Building the Kantorovich potential of four electrons on 8 sites of a square lattice

A finite lattice model has four electrons, at most one per site. The sites are A (0,0), B (1,0), C (2,0), D (3,0), E (4,0), F (1,1), G (2,1), H (3,1):

  A B C D E
    F G H

The Coulomb pair energy 120/r is rounded to w = 120, 85, 60, 54, 40, 38, 30 at squared distances r² = 1, 2, 4, 5, 9, 10, 16. The mean occupations are ρ = A 0.5, B 0.95, C 0.5, D 0.25, E 0.15, F 0.95, G 0.5, H 0.2. A plan is a mixture of configurations (lists of occupied sites) with these means, and V is the least mean repulsion of any plan. No quantum state with these occupations has less.

The pair energies are
    B   C   D   E   F   G   H
A 120  60  40  30  85  54  38
B     120  60  40 120  85  54
C         120  60  85 120  85
D             120  54  85 120
E                  38  54  85
F                     120  60
G                         120

Given any potential u on the sites, call a configuration's repulsion minus its sum of u its net energy. If c is the lowest of the 70 net energies, averaging gives V ≥ c + Σ u_i ρ_i. Start from the Hartree potential Σ_{j≠i} w_ij ρ_j, rounded: u = A 274, B 308, C 341, D 273, E 193, F 290, G 335, H 273. The lowest are ACEG, ACFH, with c = 378 − 274 − 341 − 193 − 335 = −765, so V ≥ −765 + 1194.9 = 429.9.

If every lowest configuration has at most k electrons in a set S, but ρ(S) > k, raising u on S by δ gains δ(ρ(S) − k), until a fuller configuration ties. Each step scans many sets for an S with a large gain. It lists the configurations that are lowest, then one that ties with them soonest and its present net energy.
1. S = BF has ρ = 1.9 but gets at most 1 from ACEG, ACFH. BCFH has 2 there, at 524 − 308 − 341 − 290 − 273 = −688, so δ = 77. Now u = (274, 385, 341, 273, 193, 367, 335, 273), c = −842, V ≥ 499.2.
2. S = ABCFG has ρ = 3.4 but gets 3 from ACFH, BCFH. ACFG has 4 there, at 524 − 274 − 341 − 367 − 335 = −793, so δ = 49. Now u = (323, 434, 390, 273, 193, 416, 384, 273), c = −989, V ≥ 518.8.
3. S = ABE has ρ = 1.6 but gets 1 from ACFG, ACFH, BCFH. ABCF has 2 there, at 590 − 323 − 434 − 390 − 416 = −973, so δ = 16. Now u = (339, 450, 390, 273, 209, 416, 384, 273), c = −1005, V ≥ 528.4.
4. S = DE has ρ = 0.4 but gets none from ABCF, ABFG, ACFG, ACFH, BCFH. ABDG has 1 there, at 444 − 339 − 450 − 273 − 384 = −1002, so δ = 3. Now u = (339, 450, 390, 276, 212, 416, 384, 273), c = −1005, V ≥ 529.6.
5. S = DF has ρ = 1.2 but gets 1 from ABCF, ABDG, ABFG, ACFG, ACFH, BCEF, BCFH, BEFG. ABDF has 2 there, at 479 − 339 − 450 − 276 − 416 = −1002, so δ = 3. Now u = (339, 450, 390, 279, 212, 419, 384, 273), c = −1008, V ≥ 530.2.

The lowest configurations can now be mixed into ρ, and such a plan attains the bound:
probability | configuration | repulsion | sum of u
0.3 | ABCF | 120 + 60 + 85 + 120 + 120 + 85 = 590 | 1598
0.2 | BDFG | 60 + 120 + 85 + 54 + 85 + 120 = 524 | 1532
0.15 | BCFH | 120 + 120 + 54 + 85 + 85 + 60 = 524 | 1532
0.15 | BEFG | 40 + 120 + 85 + 38 + 54 + 120 = 457 | 1465
0.1 | ABFG | 120 + 85 + 54 + 120 + 85 + 120 = 584 | 1592
0.05 | ABDG | 120 + 40 + 54 + 60 + 85 + 85 = 444 | 1452
0.05 | ACFH | 60 + 85 + 38 + 85 + 85 + 60 = 413 | 1421
Hence V = 0.3·590 + 0.2·524 + 0.15·524 + 0.15·457 + 0.1·584 + 0.05·444 + 0.05·413 = 530.2, which is 67.35 below the mean field, Σ_{i<j} w_ij ρ_i ρ_j = 597.55. Relative to that 67.35, the gap was 149% initially, 46% after step 1, 2.7% after step 3 and 0.89% after step 4.

An error in the potential leaves the bound valid, at this price:
change | a lowest configuration | change in c | change in Σ u_i ρ_i | loss
u_B + 5 | ABCF | −5 | 4.75 | 0.25
u_B − 5 | ACFG | 0 | −4.75 | 4.75
u_A + 5 | ABCF | −5 | 2.5 | 2.5
u_A − 5 | BCEF | 0 | −2.5 | 2.5
u_G + 5 | ABDG | −5 | 2.5 | 2.5
u_G − 5 | ABCF | 0 | −2.5 | 2.5
u_H + 5 | ACFH | −5 | 1 | 4
u_H − 5 | ABCF | 0 | −1 | 1